Moment bounds for a square of two-orbital ions with six electrons

The cluster has eight orbitals and six electrons, with model parameters in eV:
- ions A, B, C and D: orbitals a and b at ε = 0, with b raised by 0.5; U = 2.5, J = 0.5
Each atom has Σ εᵢnᵢ + U Σ nᵢ↑nᵢ↓, plus Kanamori's (U − 5J/2)nᵢnⱼ − 2J Sᵢ·Sⱼ + J(c†ᵢ↑c†ᵢ↓cⱼ↓cⱼ↑ + h.c.) for each pair of its orbitals. The hopping −t Σσ (c†ᵢσ cⱼσ + h.c.) has t = 1.4 for A(a)–B(a), B(a)–C(a), C(a)–D(a) and A(a)–D(a); t = 0.35 for A(b)–B(b), B(b)–C(b), C(b)–D(b) and A(b)–D(b).

E(S) is this finite model's lowest energy with total spin S, measured from 3 eV, the rounded minimum without hopping. Do high-degree operators on single atoms or bilinears between atoms give the better lower bound?

Bounds are rounded outwards (lower ones down, upper ones up, after a tiny safety margin that can shift even round values). Gaps and percentages come from the printed numbers.

Writing n(s) for n electrons with spin s, the interacting atoms have these lowest energies at and near their fillings:
- A, B, C and D: 0(0) at 0; 1(1/2) at 0; 2(0) at 2.293; 2(1) at 1.5; 3(1/2) at 5.5

Without hopping, a lowest state has 1(1/2) on A, 1(1/2) on B, 2(1) on C and 2(1) on D, at 1.5 + 1.5. With it, numerical eigenvectors give E(0) ≤ −4.9526, E(1) ≤ −4.7916, E(2) ≤ −4.5314 and E(3) ≤ −2.7897. For certified lower bounds we minimize ⟨H⟩ over symmetric moments that make ⟨X†Y⟩ positive semidefinite for X and Y in one list for the whole cluster, in a state annihilated by Σnᵢ − 6, by the total Sᶻ − S and S⁺, and by operators that lead to an impossible sector. The list always has 1, c, c† and the bilinears within each atom.

One route adds the bilinears between atoms, which gives the D, Q and G conditions. The other makes each interacting atom's density matrix positive, and adds the spin-½ parts of its cubic operators c†cc and quintic ones c†c†ccc, with adjoints, in which just one orbital, a hopping one, appears an odd number of times. For example, with A's orbitals numbered in order, the commutator of c₁↑ with that atom's energy is 2.5n₁↓c₁↑ + n₂↑c₁↑ + 1.5n₂↓c₁↑ − 0.5S⁻₂c₁↓ + 0.5c†₁↓c₂↓c₂↑. Spin dressing adds Sᶻc↑ + S⁻c↓, with an ion's spin and another atom's hopping electron.

constraints | moments for each S | seconds | E(0) ≥ | E(1) ≥ | E(2) ≥ | gap/|E(0)|
atomic density matrices | 44, 85, 85 | 0.2 | −7.001 | −7.001 | −6.301 | 41%
those + cubic | 100, 197, 197 | 0.4 | −5.695 | −5.529 | −4.881 | 15%
those + cubic + quintic | 220, 437, 437 | 1.1 | −5.611 | −5.448 | −4.819 | 13%
DQG | 114, 260, 260 | 0.8 | −5.229 | −4.994 | −4.5819 | 5.6%
DQG + atomic density matrices | 117, 265, 265 | 0.9 | −5.229 | −4.994 | −4.5819 | 5.6%
both routes | 277, 585, 585 | 2.7 | −5.157 | −4.967 | −4.5714 | 4.1%
both + spin dressing | 365, 773, 773 | 5.8 | −5.126 | −4.952 | −4.5675 | 3.5%

For the singlet, which hopping takes down to −4.95 eV, the atomic route leaves 2.4 times the gap that DQG does. The trial states put the triplet 161 meV above the singlet, and the table proves at least 0.6 meV. These are some uncertified optimal moments for S = 0, each rounded on its own, where a hop is Σσ (c†c + h.c.).

mean of | first row | with cubic | DQG | last row | trial state, symmetrized
electrons in A(a) | 1.000 | 0.893 | 0.954 | 0.974 | 0.999
electrons in A(b) | 0.500 | 0.607 | 0.546 | 0.526 | 0.501
spin squared on A | 1.375 | 1.137 | 1.080 | 1.051 | 1.022
hop A(a)–B(a) | 1.000 | 0.976 | 0.922 | 0.934 | 0.933
hop A(b)–B(b) | 1.000 | 0.881 | 0.809 | 0.810 | 0.837
spin product of A and B | −0.655 | −0.411 | −0.527 | −0.541 | −0.526

Scaling every hopping changes the comparison as follows.

S | factor | E(S) ≤ | with cubic | gap | DQG | gap
0 | 0.25 | −0.6547 | −0.961 | 47% | −0.964 | 47%
0 | 0.5 | −1.9115 | −2.433 | 27% | −2.229 | 17%
0 | 2 | −11.5863 | −12.521 | 8.1% | −11.780 | 1.7%
0 | 4 | −25.3336 | −26.426 | 4.3% | −25.447 | 0.45%
1 | 0.25 | −0.5976 | −0.932 | 56% | −0.892 | 49%
1 | 0.5 | −1.7670 | −2.367 | 34% | −2.083 | 18%
1 | 2 | −11.4726 | −12.162 | 6.0% | −11.5686 | 0.84%
1 | 4 | −25.2665 | −25.780 | 2.0% | −25.3088 | 0.17%
2 | 0.25 | −0.5210 | −0.789 | 51% | −0.715 | 37%
2 | 0.5 | −1.6721 | −2.053 | 23% | −1.801 | 7.7%
2 | 2 | −10.6614 | −10.927 | 2.5% | −10.6794 | 0.17%
2 | 4 | −23.1700 | −23.388 | 0.94% | −23.1787 | 0.038%